Ground-state phase diagram of the hard-core lattice gas on the rectangular lattice

The infinite rectangular lattice consists of the integer points (x, y), with metric R² = x² + 2y². Each site has an occupation n = 0 or 1, and H = Σ V nᵢnⱼ − Σ μ nᵢ, counting each pair once, with couplings labelled by symmetry class. No two particles may form a pair of class 1, 2, 3 or 4.

class | R² | example | pairs per site
1 | 1 | (0,0) to (1,0) | 1
2 | 2 | (0,0) to (0,1) | 1
3 | 3 | (0,0) to (1,1) | 2
4 | 4 | (0,0) to (2,0) | 1
6 | 8 | (0,0) to (0,2) | 1
7 | 9 | (0,0) to (1,2) | 2

Bound the ground-state energy per site, E₀, for all real V₆, V₇ and μ.

With spatial averages θ = ⟨n⟩ and P = ⟨nᵢnⱼ⟩, the energy per site is E = −μθ + V₆P₆ + 2V₇P₇. An inequality that holds in every state of a small cluster can be averaged over all the cluster's symmetry images. That makes it a linear constraint on these moments in any configuration, periodic or not. Below, a, b, c, … are the values on a cluster's sites, in order, and brackets give the classes of their pairs.

On the 4-site cluster a (−1,0), b (0,0), c (1,0), d (0,2) [ab, ac, bc excluded; bd in class 6; ad, cd in 7], the integer N = a+b+c−d has ⟨N⟩ = 2θ and ⟨N²⟩ = 4θ − 2P₆ − 4P₇, so N(N−1) ≥ 0 gives L₁ = θ − P₆ − 2P₇ ≥ 0.
On the 6-site cluster a (0,0), b (1,0), c (0,1), d (1,1), e (0,2), f (1,2) [ab, ac, ad, bc, bd, cd, ce, cf, de, df, ef excluded; ae, bf in 6; af, be in 7], N = a+b+c+d+e+f has ⟨N⟩ = 6θ and ⟨N²⟩ = 6θ + 4P₆ + 4P₇, so (N−1)(N−2) ≥ 0 gives L₂ = 1 − 6θ + 2P₆ + 2P₇ ≥ 0.

These, with the obvious P₆ ≥ 0 and P₇ ≥ 0, enclose a polytope with 4 vertices. As E is linear, its least value at a vertex bounds E₀ from below.

vertex | k with Lₖ = 0 | θ | P₆ | P₇ | E
I | 1 | 0 | 0 | 0 | 0
II | 1, 2 | 1/4 | 1/4 | 0 | (V₆ − μ)/4
III | 1, 2 | 1/5 | 0 | 1/10 | (V₇ − μ)/5
IV | 2 | 1/6 | 0 | 0 | −μ/6

Periodic structures realize these:
I: the empty lattice.
II: particles only where x + 2y ≡ 0 mod 4 (4-site cell).
III: particles only where 2x − y ≡ 0 mod 5 (5-site cell).
IV: particles only where x − 2y ≡ 0 mod 6 (6-site cell).

As all 4 are realized, the bound is always exact. A realized vertex is a ground state wherever no adjacent vertex (in brackets) is lower:
I: V₆ ≥ μ (II), V₇ ≥ μ (III), μ ≤ 0 (IV).
II: μ ≥ V₆ (I), 4V₇ + μ ≥ 5V₆ (III), μ ≥ 3V₆ (IV).
III: μ ≥ V₇ (I), 5V₆ ≥ 4V₇ + μ (II), μ ≥ 6V₇ (IV).
IV: μ ≥ 0 (I), 3V₆ ≥ μ (II), 6V₇ ≥ μ (III).

The last table starts from the box in which each moment has its own range, and admits the Lₖ by cluster size. It counts the region's vertices and those that a structure realizes. The searches whose results were kept took under 0.01 s, with candidate clusters and inequalities already listed.

inequalities | vertices | realized | relative volume
none | 8 | 1 | 1440
up to 4 sites | 4 | 1 | 120
up to 6 sites | 4 | 4 | 1.00